An electron and two charges in a hard ellipse

Let r₁ and r₂ be the distances from z = −0.25 and z = 0.25 on the axis. An electron is kept to r₁ + r₂ < 1, with ψ = 0 on the boundary and H = −½∇² + 1/r₁ − 1/r₂, in effective atomic units. Enclose E, the lowest level that is even in y, in the continuum (y, z) plane.

Bounds are rounded outwards (lower ones down, upper ones up), as are the least and greatest ratios before they are added. Gaps come from the printed numbers.

Removing the wall and the repulsion gives E ≥ −2.

With ξ, η = (r₁ ± r₂)/0.5 and ψ = f(ξ)g(η), 2r₁r₂(H − ε)ψ/ψ = α(ξ) + β(η), where
  αf = (1 − ξ²)f″ − ξf′ − 0.125εξ²f,
  βg = (η² − 1)g″ + ηg′ + (0.125εη² − η)g.
For positive f and g that vanish at the wall, min α + min β ≥ 0 proves E ≥ ε, and max α + max β ≤ 0 proves E ≤ ε, since (H − ε)ψ/ψ then has one sign (Barta). Put ξ = 1 + t in f and η = 1 − 2t in g, with derivatives in t from now on. When a quotient's numerator and denominator are expanded in t^j(1 − t)^(n − j), it is a weighted mean of the ratios of their coefficients.

At ε = 10.8:
  αf = −(2t + t²)f″ − (1 + t)f′ − (1.35 + 2.7t + 1.35t²)f, and a finite α needs f″(1) = −(2/3)f′(1),
  f = (1 − t)(50 − t − 8t² + t³) = 50 − 51t − 7t² + 9t³ − t⁴,
  α = (−16.5 + 10.35t − 17t² + 5.6t³ + 8.1t⁴ − 1.35t⁵)/(50 − t − 8t² + t³),
  with ratios −16.5/50 ≈ −0.330, −72.15/249 ≈ −0.290, −140.6/488 ≈ −0.288, −148.3/471 ≈ −0.315, −72.8/224 ≈ −0.325, −10.8/42 ≈ −0.257.
  βg = −(t − t²)g″ − (0.5 − t)g′ + (0.35 − 3.4t + 5.4t²)g,
  g = 24 − 27t² + 2t³ + 10t⁴ − 3t⁵,
  β = (8.4 − 0.6t − 2.85t² − 29.5t³ + 78.4t⁴ − 99.25t⁵ + 64.2t⁶ − 16.2t⁷)/(24 − 27t² + 2t³ + 10t⁴ − 3t⁵),
  with ratios 8.4/24 ≈ 0.350, 58.2/168 ≈ 0.346, 169.95/477 ≈ 0.356, 241.25/707 ≈ 0.341, 213.9/588 ≈ 0.364, 97.85/273 ≈ 0.358, 23.85/65 ≈ 0.367, 2.6/6 ≈ 0.433.
Since −0.33 + 0.34 > 0, E ≥ 10.8.

At ε = 13:
  αf = −(2t + t²)f″ − (1 + t)f′ − (1.625 + 3.25t + 1.625t²)f,
  f = (1 − t)(38 + 2t − 8t² + t³) = 38 − 36t − 10t² + 9t³ − t⁴,
  α = (−25.75 + 5.25t − 18.25t² + 5.125t³ + 9.75t⁴ − 1.625t⁵)/(38 + 2t − 8t² + t³),
  with ratios −25.75/38 ≈ −0.6776, −123.5/192 ≈ −0.6432, −254.75/380 ≈ −0.6704, −275.625/369 ≈ −0.7470, −142.5/176 ≈ −0.8097, −25.5/33 ≈ −0.7727.
  βg = −(t − t²)g″ − (0.5 − t)g′ + (0.625 − 4.5t + 6.5t²)g,
  g = 4 + t − 6t² + t³ + t⁴,
  β = (2 + 1.625t − 13.75t² + 29.125t³ − 26.875t⁴ + 2t⁵ + 6.5t⁶)/(4 + t − 6t² + t³ + t⁴),
  with ratios 2/4 ≈ 0.5000, 13.625/25 ≈ 0.5450, 24.375/59 ≈ 0.4131, 30.375/67 ≈ 0.4534, 24.25/38 ≈ 0.6382, 0.75/10 ≈ 0.0750, 0.625/1 ≈ 0.6250.
Since −0.643 + 0.639 < 0, E ≤ 13.

Polynomials fitted to flatten α and β do better, and are checked exactly. Numerical solutions guide the fits and each ε. The ranges are taken at ε ≈ E, and gaps are relative to the rise 13.2 above the free level for charge 1. Degree 2 gave no enclosure.
degree | range of α | range of β | lower | upper | relative gap | seconds
3 | 0.23 | 0.049 | 9.7 | 13.4 | 0.28 | 0.2
4 | 0.026 | 0.023 | 10.92 | 11.47 | 0.042 | 0.2
6 | 7.0e-5 | 3.2e-4 | 11.1678 | 11.1718 | 3.0e-4 | 0.1
8 | 4.8e-7 | 2.3e-6 | 11.169780 | 11.169809 | 2.2e-6 | 0.2
11 | 4.1e-10 | 8.9e-11 | 11.1697943685 | 11.1697943736 | 3.9e-10 | 0.2
α and β approach the separation constants −0.3765 and 0.3765 (uncertified).

Varying the wall's ξ:
wall's ξ | lower | upper
1.7 | 18.3205 | 18.3206
2 | 11.1697 | 11.1698
2.4 | 6.4437 | 6.4438
2.8 | 4.0092 | 4.0093